Lowest level of a polyomino of 16 squares with hard, free and attractive walls

· · A B ·
C D E F G
H I J K L
M N · · ·
· O P · ·

In the union of these 16 unit squares, a particle has the energy ∫|∇ψ|² + ∮αψ², so that ∂ψ/∂n + αψ = 0 on the boundary. Here α = −1 along the top of G; α = 0 (free, or Neumann) along the top of P and the right of GL; and α = ∞ (hard, ψ = 0) on every other wall. Bound the lowest eigenvalue λ, in the continuum, and decide its sign. Also bound s = ∫ψ² over the wall with α = −1, for the normalized ground state.

Bounds are rounded outwards (lower ones down, upper ones up). Gaps and the bounds on s come from the printed numbers.

Along a straight run of squares, the energy per unit probability is at least the lowest level of an interval with the same length and end coefficients.

direction | runs | length | α at the ends | level ≥
along x | AB, MN, OP | 2 | ∞, ∞ | 2.4674
along x | CDEFG, HIJKL | 5 | 0, ∞ | 0.0986
along y | AEJ, BFK, CHM | 3 | ∞, ∞ | 1.0966
along y | DINO | 4 | ∞, ∞ | 0.6168
along y | GL | 2 | −1, ∞ | −0.9169
along y | P | 1 | 0, ∞ | 2.4674

No square's two runs are cheaper than G's, so slicing gives λ ≥ −0.8183.

From above, try a piecewise bilinear ψ with these corner values:

 ·  ·  0  0  0  ·
 0  0  0  2  0 20
 0  0  1  2  6  7
 0  0  0  0  0  0
 0  0  0  0  ·  ·
 ·  0  0  0  ·  ·

Summed over A to P, ∫|∇ψ|² = (16 + 16 + 0 + 4 + 16 + 96 + 1096 + 0 + 4 + 16 + 136 + 256 + 0 + 0 + 0 + 0)/6 = 276 and ∫ψ² = (16 + 16 + 0 + 4 + 64 + 264 + 2908 + 0 + 4 + 28 + 208 + 508 + 0 + 0 + 0 + 0)/36 = 335/3. The integral of ψ² is 400/3 where α = −1. So λ ≤ 428/335 ≤ 1.278.

Hersch's method gives each shared edge its own number p, and adds p∫ψ² over that edge to the energy on one side and −p∫ψ² on the other, which changes nothing in total. Each square then separates into intervals with these Robin coefficients at their ends (α at walls), and λ is at least the lowest square's level. The table gives each interval's two coefficients and its ground state, with rounded constants and coordinates measured within the square, and adds up the exact levels, each rounded down.

square | x ends: ground state | y ends: ground state | level ≥
A | (∞, −1.4): sinh(1.14x) | (−0.5, ∞): sin(1.17(1−y)) | −1.3004 + 1.3585 = 0.0581
B | (1.4, ∞): sin(2.15(1−x)) | (−2.2, ∞): sinh(2.14(1−y)) | 4.6153 − 4.5793 = 0.0360
C | (∞, −1.4): sinh(1.14x) | (−0.4, ∞): sin(1.26(1−y)) | −1.3004 + 1.5987 = 0.2983
D | (1.4, −1.7): cosh(1.71x + 1.2) | (0.4, ∞): sin(1.79(1−y)) | −2.9280 + 3.2061 = 0.2781
E | (1.7, −0.9): sinh(0.762x + 0.48) | (0.3, 0.5): cos(0.861y − 0.34) | −0.5809 + 0.7416 = 0.1607
F | (0.9, −1.5): cosh(1.54x + 0.67) | (1, 2.2): cos(1.54y − 0.58) | −2.3615 + 2.3638 = 0.0023
G | (1.5, 0): cos(0.988(1−x)) | (1.1, −1): sinh(0.985y + 1.4) | 0.9766 − 0.9696 = 0.0070
H | (∞, −1.3): sinh(0.978x) | (0.7, 0.4): cos(0.995y − 0.61) | −0.9559 + 0.9903 = 0.0344
I | (1.3, −0.8): sinh(0.682x + 0.58) | (2, −0.4): sin(0.718y + 0.34) | −0.4649 + 0.5152 = 0.0503
J | (0.8, −1.3): cosh(1.35x + 0.68) | (∞, −0.3): sin(1.35y) | −1.8107 + 1.8293 = 0.0186
K | (1.3, −0.5): sin(0.344x + 0.26) | (∞, −1): y | 0.1182
L | (0.5, 0): cos(0.653(1−x)) | (∞, −1.1): sinh(0.553y) | 0.4267 − 0.3061 = 0.1206
M | (∞, −1.2): sinh(0.790x) | (∞, −0.7): sin(0.921y) | −0.6246 + 0.8478 = 0.2232
N | (1.2, ∞): sin(2.09(1−x)) | (2.2, −2): sinh(2.00y + 1.5) | 4.3750 − 3.9858 = 0.3892
O | (∞, 1.7): sin(2.22x) | (∞, −2.2): sinh(2.14y) | 4.9441 − 4.5793 = 0.3648
P | (−1.7, ∞): sinh(1.55(1−x)) | (∞, 0): sin(πy/2) | −2.4173 + 2.4674 = 0.0501

Hence λ ≥ 0.0023, set by F. Subdividing tightens this. Each row below uses the optimal p on its grid for the lower bound, and Rayleigh–Ritz with piecewise biquadratic functions for the upper one. The best trial state's kinetic energy is 2.05. Graded parts grow as 1:3:5:… from both ends.

parts per side | numbers p | functions | lower | upper | gap/kinetic energy | time
1 | 21 | 49 | 0.0201 | 0.6198 | 29% | 10 ms
2 equal | 106 | 227 | 0.1171 | 0.5178 | 20% | 30 ms
4 graded | 468 | 967 | 0.2412 | 0.4273 | 9.1% | 60 ms
8 graded | 1960 | 3983 | 0.3103 | 0.3920 | 4.0% | 0.2 s
16 graded | 8016 | 16159 | 0.3436 | 0.3782 | 1.7% | 1.2 s

The attraction is too weak to pull λ below zero, which the printed certificate is the first to prove.

If α = −1 is changed to β, the old ground state shows that the new level is at most 0.3782 + (β + 1)s.

β | lower | upper | hence
−1.5 | −0.746 | −0.688 | s ≤ 2.25
−1.1 | 0.155 | 0.207 | s ≤ 2.24
−0.9 | 0.493 | 0.542 | s ≥ 1.14
−0.5 | 0.985 | 1.026 | s ≥ 1.21

The best biquadratic trial state has s = 1.68.